Nucleation of superconductivity at a surface in a reversing magnetic field

The linearized Ginzburg–Landau operator H = −∂²/∂x² + (−i∂/∂y − A(x))² + V(x) acts in the continuum half-plane, with ∂ψ/∂x = 0 at x = 0. The field B = A′ is −2 for 0 < x < 2 and 1 for x > 2, and A(0) = 0. V is 0.5 for 0 < x < 2, and otherwise 0. Enclose E, the bottom of the spectrum.

Bounds are rounded outwards (lower ones down, upper ones up), and the least values of G and the parabolas' minima are rounded down. Gaps come from the printed numbers.

Here A = −2x and x − 6 in turn. For ψ = e^(iky)f(x), the potential for f is (A − k)² + V, with lowest level E(k).

From above, take f = −11 + 24x − 4x² on 0.5 < x < 5.5, and 0 elsewhere.
x | ∫f² | ∫f′² | ∫Af² | ∫A²f²
0.5 to 2 | 1359/5 | 312 | −17181/20 | 98613/35
2 to 5.5 | 20923/15 | 1064/3 | −151949/40 | 669193/60
The best k is ⟨A⟩ ≈ −2.79467, with energy 0.4000 + 8.3824 − 7.8102 + 0.0815 (the last from V), so E ≤ 1.054.

At k = −3, for any continuous F, expanding ∫(f′ + Ff)² ≥ 0 bounds E(k) by the least of G = F′ − F² + (A + 3)² + V.
x | F | G | least
0 to 0.5 | −2.36x | 7.14 − 12x − 1.5696x² | 0.747
0.5 to 1 | −1.32 + 0.28x | 8.0376 − 11.2608x + 3.9216x² | 0.698
1 to 1.5 | −1.76 + 0.72x | 7.1224 − 9.4656x + 3.4816x² | 0.688
1.5 to 2 | −1.64 + 0.64x | 7.4504 − 9.9008x + 3.5904x² | 0.677
2 to 2.5 | −1.24 + 0.44x | 7.9024 − 4.9088x + 0.8064x² | 0.670
2.5 to 3 | −1.94 + 0.72x | 5.9564 − 3.2064x + 0.4816x² | 0.671
3 to 3.5 | −2.3 + 0.84x | 4.55 − 2.136x + 0.2944x² | 0.680
3.5 to 4 | −2.3 + 0.84x | 4.55 − 2.136x + 0.2944x² | 0.675
4 to 4.5 | −2.14 + 0.8x | 5.2204 − 2.576x + 0.36x² | 0.676
above 4.5 | −3.04 + x | 0.7584 + 0.08x | 1.118
The boundary term has the right sign, as F(0) = 0 ≥ 0, so E(−3) ≥ 0.670, against an uncertified estimate of 0.880.

Outside −6.5 ≤ k ≤ 2.5, |A − k| ≥ 2.5 for 0 ≤ x ≤ 2. Any zero of A − k then has 2.5 magnetic lengths of uniform field on each side. Cut out with Neumann ends, that oscillator starts above 0.98|B|, and the potential is higher everywhere else, so E(k) ≥ 0.98. In between, E(k) − k² is a minimum of functions linear in k, so it's concave and lies above its chords. Fine step potentials bound E(k) at each node:
k | E(k) ≥ | parabola below E back to the last node (rounded) | its minimum
−6.5 | 10.415 | – | –
−3.7 | 1.165 | k² + 6.8964k + 12.9918 | 1.165 at −3.7
−3 | 0.880 | k² + 6.2929k + 10.7586 | 0.858 at −3.15
−2.6 | 0.915 | k² + 5.6875k + 8.9425 | 0.855 at −2.84
−2 | 0.986 | k² + 4.7183333k + 6.4226667 | 0.856 at −2.36
−1.5 | 0.998 | k² + 3.5240k + 4.0340 | 0.929 at −1.76
−1 | 0.999 | k² + 2.5020k + 2.5010 | 0.935 at −1.25
−0.6 | 0.999 | k² + 1.6000k + 1.5990 | 0.959 at −0.80
−0.2 | 0.999 | k² + 0.8000k + 1.1190 | 0.959 at −0.40
0.2 | 0.999 | k² + 0.9590 | 0.959 at 0.00
0.7 | 0.999 | k² − 0.9000k + 1.1390 | 0.936 at 0.45
1.2 | 0.999 | k² − 1.9000k + 1.8390 | 0.936 at 0.95
1.6 | 0.999 | k² − 2.8000k + 2.9190 | 0.959 at 1.40
2 | 0.999 | k² − 3.6000k + 4.1990 | 0.959 at 1.80
2.5 | 0.999 | k² − 4.5000k + 5.9990 | 0.936 at 2.25
The weakest stretch, −3 to −2.6, gives E ≥ 0.855.

Finite elements at k = −2.968 give E ≤ 0.87970. Adding nodes where the bound is weakest, with each E(k) bounded to five places:
nodes | weakest k | lower | gap/max abs(B) | seconds
2 | −1.48 | −15 | 7.9 | 0.5
4 | 0.75 | −2.1 | 1.5 | 0.8
7 | −0.15 | 0.27 | 0.30 | 1
11 | 0.25 | 0.797 | 0.041 | 2
16 | −2.36 | 0.857 | 0.011 | 3
22 | −2.97 | 0.87955 | 7.5e-5 | 4
With 22 nodes, the parabolas stay above the unrounded upper bound outside [−3, −2.95], so any minimizing k lies there.

At k = −2.968, ⟨x⟩ ≈ 2.81, ⟨(A − k)²⟩ ≈ 0.409 and E″ ≈ 0.75, and the regions hold 0.1648 and 0.8352 of the state (uncertified). The band dips at least 0.120 below the bulk Landau level 1.